An electron in a tetragonal nanocrystal with 10 facets

In nm, the crystal is cut out by z ≤ 4 and 2x + z ≤ 9, with their images under all sign changes and the exchange of x and y. Bound the lowest eigenvalue λ of the continuum −∇² with hard walls, and the confinement energy 38.1λ/m meV for an effective mass of m = 0.04 electron masses.

Bounds are rounded outwards (lower ones down, upper ones up). Gaps, percentages and energies in meV come from the printed bounds.

facet | copies | corners | area | distance from (0, 0, 0) | copies×area/distance
z = 4 | 2 | (−5/2, −5/2, 4), (5/2, −5/2, 4), (5/2, 5/2, 4), (−5/2, 5/2, 4) | 25 | 4 | 25/2
2x + z = 9 | 8 | (9/2, −9/2, 0), (9/2, 9/2, 0), (5/2, 5/2, 4), (5/2, −5/2, 4) | 14√5 | 9√5/5 | 560/9

The volume is 200/3 + 336 = 1208/3, and a ball of that volume has a lower level (Faber–Krahn), so λ ≥ 0.4703. A trial state that is constant on scaled copies of the surface gives λ ≤ π²Σ(area/distance)/(3×volume) ≈ π²×74.722/(3×402.67), at most 0.6105.

The section at height z or −z has the area S = 81 − 18z + z² for 0 ≤ z ≤ 4. By Faber–Krahn in the plane it costs at least V = (2.4048255…)²π/S, so the lowest level of −f″ + Vf is a lower bound. With each slab's least V, integrate −f″ + Vf = 0.448f downwards from f(4) = 0:

down to z | largest S | V ≥ | −f′/f
3.75 | 27.56 | 0.659 | 4.02
3.5 | 30.25 | 0.600 | 2.03
3.25 | 33.06 | 0.549 | 1.36
3 | 36.00 | 0.504 | 1.03
2.75 | 39.06 | 0.465 | 0.821
2.5 | 42.25 | 0.430 | 0.677
2.25 | 45.56 | 0.398 | 0.568
2 | 49.00 | 0.370 | 0.480
1.75 | 52.56 | 0.345 | 0.406
1.5 | 56.25 | 0.322 | 0.340
1.25 | 60.06 | 0.302 | 0.279
1 | 64.00 | 0.283 | 0.222
0.75 | 68.06 | 0.266 | 0.167
0.5 | 72.25 | 0.251 | 0.113
0.25 | 76.56 | 0.237 | 0.058
0 | 81.00 | 0.224 | 0.0022

With no node and f still growing at the middle, λ ≥ 0.448. Among states even under x → −x, y → −y and z → −z, Liu's Crouzeix–Raviart bound (8782 faces) puts the first two levels above 0.482 and 1.43. Given the second, Lehmann–Goerisch turns each Ritz upper bound into a lower one, here with polynomials on 58 tetrahedra:

degree | functions | lower | upper | gap/upper | time
2 | 84 | 0.5039 | 0.5136 | 1.9% | 10 ms
3 | 274 | 0.50717 | 0.50750 | 0.065% | 30 ms
4 | 640 | 0.507284 | 0.507334 | 0.0099% | 70 ms
6 | 2132 | 0.5073045 | 0.5073106 | 0.0012% | 0.4 s

With 0.5073045 ≤ λ ≤ 0.5073106, the energy is 483.207 to 483.214 meV, of which Faber–Krahn proves 93% and the slices 88%. The lowest level that is odd under x → −x lies in [1.01326, 1.01345], by the same method, so it is 481.91 to 482.11 meV higher. The lowest level that is odd under z → −z lies in [1.05691, 1.05706], by the same method, so it is 523.49 to 523.65 meV higher.